Is there a gap in a qutrit chain with the moves 01 ↔ 10, 02 ↔ 11 ↔ 20 and 12 ↔ 21?

Each site of an infinite chain has the states |0⟩, |1⟩, |2⟩, and H = Σhᵢ, where hᵢ acts on 2 consecutive sites as P₁ + P₂ + P₃ + 2P₄, with orthogonal projectors on
P₁: 2|01⟩ + |10⟩
P₂: 3|02⟩ − 2|11⟩ − |20⟩
P₃: 2|12⟩ − |21⟩
P₄: |22⟩
Bound Δ, the infimum of the positive spectrum over all finite defects and domain walls between zero-energy states.

All bounds are rounded outwards (lower ones down, upper ones up). The percentage width comes from the printed bounds, as does the percentage after “at least”, which is rounded down.

The moves conserve the count N(1) + 2N(2). Up to period 3, the repeating pattern on which no term acts is 0.

Upper bounds. H maps a finite defect in such patterns only to other shapes and positions of it, and any positive level among these is at least Δ (z is the Bloch phase per step, tried at ±1). A search of hundreds of defects for low levels gave these examples:
- …000 1 000… only hops, in steps of 1. On it 5H = 5 + 2z + 2z⁻¹. At z = −1 this is 1/5.
- …000 2 000… reaches more than 1000 shapes. Keeping 3, 10, 40, 200, 1000 of them, always adding the narrowest neighbour (widths up to 3, 10, 40, 200, 1000), and minimizing ⟨H²⟩/⟨H⟩, which ignores zero modes, gives Δ ≤ 0.238, 0.1617, 0.1616, 0.1616, 0.1616, the last at z = 1.

On 3 sites, h₁+h₂ splits the strings on which it acts into connected classes:
001 010 100: [[4,2,0], [2,5,2], [0,2,1]]/5, eigenvalues 0, 3/5, 7/5
002 011 020 101 110 200: [[45,−30,−15,0,0,0], [−30,76,10,28,0,0], [−15,10,50,0,−30,−15], [0,28,0,70,28,0], [0,0,−30,28,34,10], [0,0,−15,0,10,5]]/70, characteristic polynomial x²(4900x⁴ − 19600x³ + 26991x² − 14782x + 2687), eigenvalues 0 (×2), 0.377, 0.679, 1.32, 1.62
012 021 102 111 120 201 210: [[112,−28,28,0,0,0,0], [−28,59,0,−30,0,−15,0], [28,0,59,−30,−15,0,0], [0,−30,−30,40,10,10,0], [0,0,−15,10,61,0,−28], [0,−15,0,10,0,61,28], [0,0,0,0,−28,28,28]]/70, characteristic polynomial x(350x³ − 800x² + 441x − 32)(350x³ − 1300x² + 1441x − 450), eigenvalues 0, 0.0853, 0.528, 0.729, 1.27, …
022 112 121 202 211 220: [[185,−30,0,−15,0,0], [−30,76,−28,10,0,0], [0,−28,70,0,−28,0], [−15,10,0,50,−30,−15], [0,0,−28,−30,34,10], [0,0,0,−15,10,145]]/70, eigenvalues 0.0324, 0.552, 1.03, 1.47, …
122 212 221: [[14,−2,0], [−2,5,−2], [0,−2,11]]/5, characteristic polynomial 25x³ − 150x² + 271x − 134, eigenvalues 0.805, 2.30, 2.90
222: 4

Lower bounds. Let εₘ be the least nonzero level of m consecutive terms with open ends. Terms more than 1 apart commute, so their products are ≥ 0, and ‖h‖ ≤ 2. Squaring the block and adding its translates, as Knabe did, then gives Δ ≥ (mεₘ − 2)/(m − 1), which no length below makes positive. More flexibly, a semidefinite program makes Σᵢⱼhᵢhⱼ/(m − |i − j|) − γΣhᵢ/m + Y⊗1 − 1⊗Y ≥ 0 on the block, where Y acts on the excited states of m − 1 terms, within each class of strings that they connect. Over all translates Y cancels and only distant products are missing, so H² ≥ γH and Δ ≥ γ.
m | largest matrix | εₘ ≥ | in the class of | unknowns in Y | γ | seconds
2 | 7 | 0.0323 | 022 | 4 | fails (≈ −0.55) | 0.02
3 | 19 | 0.0252 | 0022 | 62 | 0.112 | 0.05
4 | 51 | 0.0236 | 00022 | 554 | 0.141 | 0.2
5 | 141 | 0.0232 | 000022 | 4533 | 0.1520 | 14

What mattered at m = 4. Each version of that inequality is limited by a worst block state (uncertified), whose products at distance 0, 1, … add up to about the best γ, in units of its energy. With Y = 0 it has 54, 43, 3, <1% of its energy on successive terms, whereas Y forces equal shares.
version | % of its energy in the leading parts of h | products by distance | γ
Y = 0 | P₂: 58, P₄: 23, P₃: 17, P₁: 2 | 1.233, −1.617, 0.022, 0.001 | none
no products beyond distance 1 | P₃: 43, P₁: 43, P₂: 13, the rest: 1 | 1.003, −1.074 | none
full | P₁: 63, P₂: 37 | 1.000, −0.865, 0.003, 0.003 | 0.141

So 0.1520 ≤ Δ ≤ 0.1616, a width of 5.9% of the upper bound. The level ε₅ ≤ 0.0233, with 54, 41, 4, 1, <1% of its energy on successive terms, lies at least 84% below Δ: the ends put it inside the bulk gap.